Temple's bound for H₆⁵⁺ as a piece of the simple cubic lattice

Nuclei 1–6, each of charge 1, are fixed at (0,0,1), (0,1,1), (1,1,0), (1,1,1), (2,0,1) and (2,1,1), in units of 2.5. An electron in ℝ³, at distances r₁, …, r₆ from them, has H = −½Δ − 1/r₁ − … − 1/r₆ in atomic units. We enclose its ground energy E from a trial function's mean ⟨H⟩ and variance σ².

Bounds are rounded outwards (lower ones down, upper ones up), and gaps come from the printed numbers. Each basis's ⟨H⟩ and Eckart's numerator are rounded up, and ρ and Eckart's denominator down.

The point group Cs makes the sites within {1,5} and {2,6} equivalent. The distances, which the sums use unrounded, are
site | to 1 | to 2 | to 3 | to 4 | to 5 | to 6 | others' charge/distance, summed | ⟨H⟩ in its 1s orbital
1 | 0 | 2.5 | 4.33 | 3.54 | 5 | 5.59 | 1.29 | −1.78
2 | 2.5 | 0 | 3.54 | 2.5 | 5.59 | 5 | 1.46 | −1.94
3 | 4.33 | 3.54 | 0 | 2.5 | 4.33 | 3.54 | 1.43 | −1.92
4 | 3.54 | 2.5 | 2.5 | 0 | 3.54 | 2.5 | 1.77 | −2.24

The ground state has no node, so the group leaves it unchanged, and all trial functions below are invariant too. If ρ is at most the next level of that symmetry, then ⟨(H−E)(H−ρ)⟩ ≥ 0, so E ≥ ⟨H⟩ − σ²/(ρ − ⟨H⟩) once ⟨H⟩ < ρ. Birman–Schwinger with N Sturmian shells on each of the 6 sites and a bounded tail certifies these floors under the first three such levels:
N | lowest | second | third | time
2 | −3.60 | −3.57 | −3.55 | 20 ms
4 | −2.45 | −2.18 | −2.10 | 40 ms
6 | −2.36 | −1.94 | −1.86 | 90 ms
8 | −2.34 | −1.91 | −1.83 | 0.5 s
10 | −2.332 | −1.890 | −1.813 | 2.7 s
So take ρ = −1.89.

As a first trial function u, add up
e^(−rᵢ²) for i = 1,5;
3e^(−rᵢ²) for i = 2,6;
3e^(−r₃²);
3e^(−0.12r₄²) + 10e^(−r₄²).
With T = −½Δ and V = T − H, normalized u has ⟨T⟩ = 0.484, ⟨V⟩ = 2.711, ‖Tu‖² = 0.887, 2⟨Tu,Vu⟩ = 3.784 and ⟨V²⟩ = 8.353. So ⟨H⟩ is in [−2.228, −2.227] and σ² = ‖Hu‖² − ⟨H⟩² ≈ 0.887 − 3.784 + 8.353 − 4.962, from unrounded integrals, is at most 0.494, which gives E ≥ −2.228 − 0.494/0.337 ≥ −3.70.

Now give each site Gaussians with exponents 0.025×2.5ʲ, j = 0–31 for s, 1–10 for p, 1–6 for d and 2–4 for f, and keep their combinations of that symmetry; the interval integrals take 11 s. Temple uses the Ritz vector, and Lehmann's bound is Temple's maximized over the basis, which grows in j or in angular momentum, whichever gives the smaller σ². The split is the percentage of σ² within 0.12 of a site, from 0.12 to 1.2, and beyond 1.2 (uncertified).
basis | size | ⟨H⟩ | σ² ≤ | split | Temple | Lehmann | its gap/(−E)
s, j≤3 | 16 | −2.252 | 0.367 | 36/52/12 | −3.27 | −3.15 | 39%
s, j≤6 | 28 | −2.300 | 0.248 | 76/16/8 | −2.91 | −2.81 | 22%
s, j≤10 | 44 | −2.301 | 0.0778 | 55/19/26 | −2.50 | −2.48 | 7.7%
s, j≤15 | 64 | −2.3017 | 0.0394 | 12/38/50 | −2.398 | −2.386 | 3.6%
sp, j≤15 | 164 | −2.3255 | 0.00671 | 62/16/22 | −2.341 | −2.341 | 0.67%
sp, j≤20 | 184 | −2.32554 | 0.00302 | 16/35/49 | −2.3325 | −2.3319 | 0.27%
spd, j≤20 | 280 | −2.32628 | 0.000584 | 73/10/17 | −2.3277 | −2.3276 | 0.057%
spd, j≤25 | 300 | −2.326281 | 0.000206 | 22/29/49 | −2.32676 | −2.32671 | 0.018%
spdf, j≤25 | 366 | −2.326307 | 6.67×10⁻⁵ | 68/16/16 | −2.32646 | −2.32645 | 0.0061%
spdf, j≤31 | 390 | −2.3263073 | 2.65×10⁻⁵ | 18/42/40 | −2.326369 | −2.326354 | 0.0020%
In the last row Temple's bound is 2.65×10⁻⁵/0.436 ≈ 6.1×10⁻⁵ under ⟨H⟩, and beats the Sturmian floor −2.332.

Raising the top exponent from 6.1 to 238 divides σ² by 3.2 and lifts Temple's bound by 0.41, while the unrounded ⟨H⟩ moves by 0.002. A missing cusp costs variance in proportion to (charge × ψ)² at the site. The best ψ has |ψ| = 0.068 at {1,5}, |ψ| = 0.17 at {2,6}, |ψ| = 0.18 at {3} and |ψ| = 0.50 at {4}, which, counting every site, predicts shares of 3%, 16%, 9% and 72% (rounded to total 100%); within 0.12 of the sites, the row s, j≤6 has 2%, 17%, 8% and 73% (rounded to total 100%).

Leaving out some of the 390 functions moves the two unrounded bounds as follows:
left out | ⟨H⟩ rises by | Lehmann falls by
j>10 | 6.3×10⁻⁶ | 0.082
exponents up to 0.0625 | 1.9×10⁻⁷ | 2.0×10⁻⁶
p | 0.0012 | 0.011
d | 0.00042 | 0.0031
f | 2.6×10⁻⁵ | 0.00027
those on {1,5} | 0.0016 | 0.0013
those on {2,6} | 0.0087 | 0.0093
those on {3} | 0.0047 | 0.0030
those on {4} | 0.037 | 0.077

The second level's floor from N = 2, −3.57, is under E itself and can't serve as ρ. With ρ = −2.18 from N = 4, Temple's last gap would be 0.00018 in place of 6.1×10⁻⁵. Ignoring symmetry, ρ couldn't exceed the first excited level, about −2.022 (uncertified), which would widen the gap at least 1.4-fold. Lehmann's method with two levels under ρ = −1.82 gives E ≥ −2.326347. Its floor for the second level of this symmetry, with the second Ritz value, puts that level in [−1.87908, −1.87872], which is [0.44722, 0.44763] above E. By Eckart's inequality, at most (⟨H⟩ − E)/(ρ − E) ≤ 4.0×10⁻⁵/0.436 ≤ 9.2×10⁻⁵ of the last Ritz vector's squared norm lies outside the true state. Altogether −2.326347 ≤ E ≤ −2.3263073.